The magnetization curve of a spin-(½, 1, ½, ½) Heisenberg strip with four sites, one triangle and one pentagon per cell

Each cell n ∈ ℤ has spins aₙ, bₙ, cₙ and dₙ of lengths ½, 1, ½ and ½ (ħ = 1), and

H = H₀ − h Sᶻ_total, with H₀ = Σₙ [aₙ·bₙ + aₙ·cₙ + bₙ·cₙ + bₙ·dₙ + cₙ·bₙ₊₁ + dₙ·aₙ₊₁].

Bound M, the ground state's Sᶻ per cell, for h ≥ 0.

Bounds on energies, M and h are rounded outwards (lower ones down, upper ones up). Widths come from the printed bounds.

Let e(h) be the ground-state energy per cell. At h = 1.8, the translates of

K = a₂·b₂ + a₂·c₂ + 0.5 b₁·c₁ + 0.5 b₂·c₂ + b₁·d₁ + c₁·b₂ + d₁·a₂ − 1.8 aᶻ₂ − 0.8 bᶻ₁ − bᶻ₂ − cᶻ₁ − 0.8 cᶻ₂ − 1.8 dᶻ₁

add up to H. The lowest sectors of K begin at −3.521 for total Sᶻ = 0 (36 states), −3.9593 for 1 (30), −3.952 for 2 (17) and −3.355 for 3 (6). So e(1.8) ≥ −3.960.

Below, L ≤ e comes in the same way from clusters of up to nine spins, with the best added operator that cancels between translates. These are separate certificates, which are not printed, and L(1.8) = −3.672 improves on the bound from K. A matrix-product state with ⟨H₀⟩ ≤ ε and magnetization m (both rounded safely) gives e ≤ U = ε − hm, rounded up. Reversing all spins shows that M ≥ 0 for h > 0. A ground state at h is a trial state at h′, so (h′ − h)M ≤ U(h) − L(h′), and the best h′ on each side gives the last column. A cluster certificate proves M = 2.5 for h > 3.781.

h | ε | m | U | L | proved M
0 | −2.8127 | 0 | −2.8127 | −2.906 | within ±0.26
0.3 | −2.796 | 0.1059 | −2.8277 | −2.918 | 0 to 0.40
0.6 | −2.7058 | 0.2962 | −2.8835 | −2.965 | 0 to 0.57
0.9 | −2.5731 | 0.5 | −3.0231 | −3.065 | 0.19 to 0.67
1.2 | −2.5731 | 0.5 | −3.1731 | −3.223 | 0.36 to 0.84
1.5 | −2.2377 | 0.742 | −3.3507 | −3.423 | 0.47 to 1.06
1.8 | −1.9241 | 0.9313 | −3.6004 | −3.672 | 0.62 to 1.28
2.1 | −1.2682 | 1.2646 | −3.9238 | −3.982 | 0.83 to 1.62
2.4 | −0.7574 | 1.5 | −4.3574 | −4.408 | 1.25 to 1.76
2.7 | −0.3171 | 1.6722 | −4.832 | −4.891 | 1.41 to 1.87
3 | 0.0785 | 1.811 | −5.3545 | −5.408 | 1.57 to 2.00
3.3 | 0.5677 | 1.9661 | −5.9204 | −5.954 | 1.71 to 2.18
3.6 | 1.2881 | 2.1742 | −6.539 | −6.572 | 1.95 to 2.37
3.9 | 2.5 | 2.5 | −7.25 | −7.25 | 2.5

The trial states stay at m ≈ 1/2 (1/5 of saturation) from h = 0.9 to 1.2, but with U − L up to 0.0499 there, M is held only loosely. The trial state at h = 0.9 has, averaged over n, ⟨aᶻₙ⟩ = 0.227, ⟨bᶻₙ⟩ = −0.347, ⟨cᶻₙ⟩ = 0.337, ⟨dᶻₙ⟩ = 0.284, ⟨aₙ·bₙ⟩ = −0.885, ⟨aₙ·cₙ⟩ = 0.130, ⟨bₙ·cₙ⟩ = −0.362, ⟨bₙ·dₙ⟩ = −0.812, ⟨cₙ·bₙ₊₁⟩ = −0.649 and ⟨dₙ·aₙ₊₁⟩ = 0.004.

At h = 1.2, the rows 0.9 and 1.8 give (−3.065 + 3.1731)/0.3 ≤ M ≤ (−3.1731 + 3.672)/0.6. That interval depends on the cluster (a run of sites in the order a₁, b₁, c₁, d₁, a₂, …) as follows.

best of up to three clusters of each length, by the sum of both L | L(0.9) | L(1.8) | M(1.2) | width, as a part of saturation | time
c₁…d₂ | −3.369 | −3.841 | 0 to 1.12 | 45% | 0.2 s
b₁…d₂ | −3.207 | −3.772 | 0 to 1.00 | 40% | 0.4 s
c₁…b₃ | −3.113 | −3.687 | 0.20 to 0.86 | 26% | 2 s
first table (up to 9 spins) | −3.065 | −3.672 | 0.36 to 0.84 | 19% | 6 s

The rounded table can't prove an exactly flat plateau, but it limits how wide one can be. A state of magnetization M has ⟨H₀⟩ ≥ L + hM for every row of the first table. To be a ground state it must lie at or below every trial energy, which is possible only between the fields listed here for chosen values of M.

M | ⟨H₀⟩ ≥ | lowest h | highest h
1/2 | −2.615 | (−2.615 + 2.796)/(0.5 − 0.1059) ≥ 0.45 | (−2.2377 + 2.615)/(0.742 − 0.5) ≤ 1.56
3/2 | −0.808 | (−0.808 + 1.9241)/(1.5 − 0.9313) ≥ 1.96 | (0.0785 + 0.808)/(1.811 − 1.5) ≤ 2.86